The zero-point energy of springs on a triangle with three tails

Each site has a position x and a momentum p = −i∂/∂x. Enclose the lowest eigenvalue E₀ of
  (a) 2H = Σ pᵢ² + 4x₁² + 4x₂² + 4x₃² + x₄² + x₅² + x₆² + 4(x₁ − x₂)² + 4(x₁ − x₃)² + 3(x₁ − x₄)² + 4(x₂ − x₃)² + 3(x₂ − x₅)² + 3(x₃ − x₆)²
  (b) 2H = Σ pᵢ² + 4x₁² + 2x₂² + 2x₃² + x₄² + 4x₅² + 2x₆² + (x₁ − x₂)² + 2(x₁ − x₃)² + (x₁ − x₄)² + (x₂ − x₃)² + (x₂ − x₅)² + 2(x₃ − x₆)²

Bounds are rounded outwards (lower ones down, upper ones up), and the rounded matrix W has its diagonal lowered where the proof needs it. Percentages come from the rounded numbers as printed.

(a) The potential is xᵀKx/2, with K = [[15, −4, −4, −3, 0, 0], [−4, 15, −4, 0, −3, 0], [−4, −4, 15, 0, 0, −3], [−3, 0, 0, 4, 0, 0], [0, −3, 0, 0, 4, 0], [0, 0, −3, 0, 0, 4]]. Dropping the springs gives E₀ ≥ 9/2 = 4.5, and a product of Gaussians gives E₀ ≤ ½Σ√Kᵢᵢ = 3 + 3√15/2 ≤ 8.8095. The exact answer is ½ tr √K, so let W be a rounded, symmetric √K. With A = ∇ + Wx and R = K − W², 2H = A†·A + ΣWᵢᵢ + xᵀRx. If R is diagonally dominant then R ⪰ 0, and ½ tr W is a lower bound. The energy of the state exp(−xᵀWx/2) exceeds that by ¼ tr(RW⁻¹), which is at most (tr R)/(4w) if W ⪰ w > 0.

Keeping only the diagonal and the bonds, take W = [[3.5, −0.6, −0.6, −0.5, 0, 0], [−0.6, 3.5, −0.6, 0, −0.5, 0], [−0.6, −0.6, 3.5, 0, 0, −0.5], [−0.5, 0, 0, 1.6, 0, 0], [0, −0.5, 0, 0, 1.6, 0], [0, 0, −0.5, 0, 0, 1.6]].
Then R = [[1.78, −0.16, −0.16, −0.45, −0.3, −0.3], [−0.16, 1.78, −0.16, −0.3, −0.45, −0.3], [−0.16, −0.16, 1.78, −0.3, −0.3, −0.45], [−0.45, −0.3, −0.3, 1.19, 0, 0], [−0.3, −0.45, −0.3, 0, 1.19, 0], [−0.3, −0.3, −0.45, 0, 0, 1.19]], whose diagonal dominates by 0.41, 0.41, 0.41, 0.14, 0.14, 0.14. So E₀ ≥ 7.65. Gershgorin's discs give w = 1.1, and E₀ ≤ 7.65 + 8.91/(4·1.1) = 9.675, which does not improve on the earlier upper bound.

Take W = [[3.7, −0.6, −0.6, −0.55, −0.05, −0.05], [−0.6, 3.7, −0.6, −0.05, −0.55, −0.05], [−0.6, −0.6, 3.7, −0.05, −0.05, −0.55], [−0.55, −0.05, −0.05, 1.8, 0, 0], [−0.05, −0.55, −0.05, 0, 1.8, 0], [−0.05, −0.05, −0.55, 0, 0, 1.8]].
Then R = [[0.2825, 0.0225, 0.0225, −0.035, −0.085, −0.085], [0.0225, 0.2825, 0.0225, −0.085, −0.035, −0.085], [0.0225, 0.0225, 0.2825, −0.085, −0.085, −0.035], [−0.035, −0.085, −0.085, 0.4525, −0.0575, −0.0575], [−0.085, −0.035, −0.085, −0.0575, 0.4525, −0.0575], [−0.085, −0.085, −0.035, −0.0575, −0.0575, 0.4525]], whose diagonal dominates by 0.0325, 0.0325, 0.0325, 0.1325, 0.1325, 0.1325. So E₀ ≥ 8.25. Gershgorin's discs give w = 1.15, and E₀ ≤ 8.25 + 2.205/(4·1.15) = 8031/920 ≤ 8.7294.

Hence 8.25 ≤ E₀ ≤ 8.7294, a gap of 11% of the upper bound on what the springs add (8.7294 − 4.5 = 4.2294). Numerically (uncertified) E₀ ≈ 8.4948, so the lower bound has 51% of the slack.

(b) Now K = [[8, −1, −2, −1, 0, 0], [−1, 5, −1, 0, −1, 0], [−2, −1, 7, 0, 0, −2], [−1, 0, 0, 2, 0, 0], [0, −1, 0, 0, 5, 0], [0, 0, −2, 0, 0, 4]]. Without springs, E₀ ≥ 5/2 + 3√2/2 ≥ 4.6213, and a product of Gaussians gives E₀ ≤ ½Σ√Kᵢᵢ = 1 + 3√2/2 + √5 + √7/2 ≤ 6.6803.

Take W = [[2.6, −0.2, −0.4, −0.2, 0, 0], [−0.2, 2, −0.2, 0, −0.2, 0], [−0.4, −0.2, 2.4, 0, 0, −0.4], [−0.2, 0, 0, 1.2, 0, 0], [0, −0.2, 0, 0, 2.1, 0], [0, 0, −0.4, 0, 0, 1.8]].
Then R = [[1, −0.16, −0.04, −0.24, −0.04, −0.16], [−0.16, 0.88, −0.2, −0.04, −0.18, −0.08], [−0.04, −0.2, 0.88, −0.08, −0.04, −0.32], [−0.24, −0.04, −0.08, 0.52, 0, 0], [−0.04, −0.18, −0.04, 0, 0.55, 0], [−0.16, −0.08, −0.32, 0, 0, 0.6]], whose diagonal dominates by 0.36, 0.22, 0.2, 0.16, 0.29, 0.04. So E₀ ≥ 6.05. Gershgorin's discs give w = 1, and E₀ ≤ 6.05 + 4.43/(4·1) = 7.1575, which does not improve on the earlier upper bound.

Take W = [[2.7, −0.2, −0.4, −0.25, 0, −0.05], [−0.2, 2.1, −0.25, 0, −0.25, −0.05], [−0.4, −0.25, 2.5, −0.05, 0, −0.45], [−0.25, 0, −0.05, 1.3, 0, 0], [0, −0.25, 0, 0, 2.15, 0], [−0.05, −0.05, −0.45, 0, 0, 1.85]].
Then R = [[0.445, −0.1425, −0.005, −0.02, −0.05, 0.0375], [−0.1425, 0.4225, 0.0475, −0.0625, 0.0625, 0.075], [−0.005, 0.0475, 0.3225, 0.09, −0.0625, −0.075], [−0.02, −0.0625, 0.09, 0.245, 0, −0.035], [−0.05, 0.0625, −0.0625, 0, 0.315, −0.0125], [0.0375, 0.075, −0.075, −0.035, −0.0125, 0.37]], whose diagonal dominates by 0.19, 0.0325, 0.0425, 0.0375, 0.1275, 0.135. So E₀ ≥ 6.3. Gershgorin's discs give w = 1, and E₀ ≤ 6.3 + 2.12/(4·1) = 6.83, which does not improve on the earlier upper bound.

Hence 6.3 ≤ E₀ ≤ 6.6803, a gap of 18% of the upper bound on what the springs add (6.6803 − 4.6213 = 2.059). Numerically E₀ ≈ 6.5588, so the lower bound has 68% of the slack.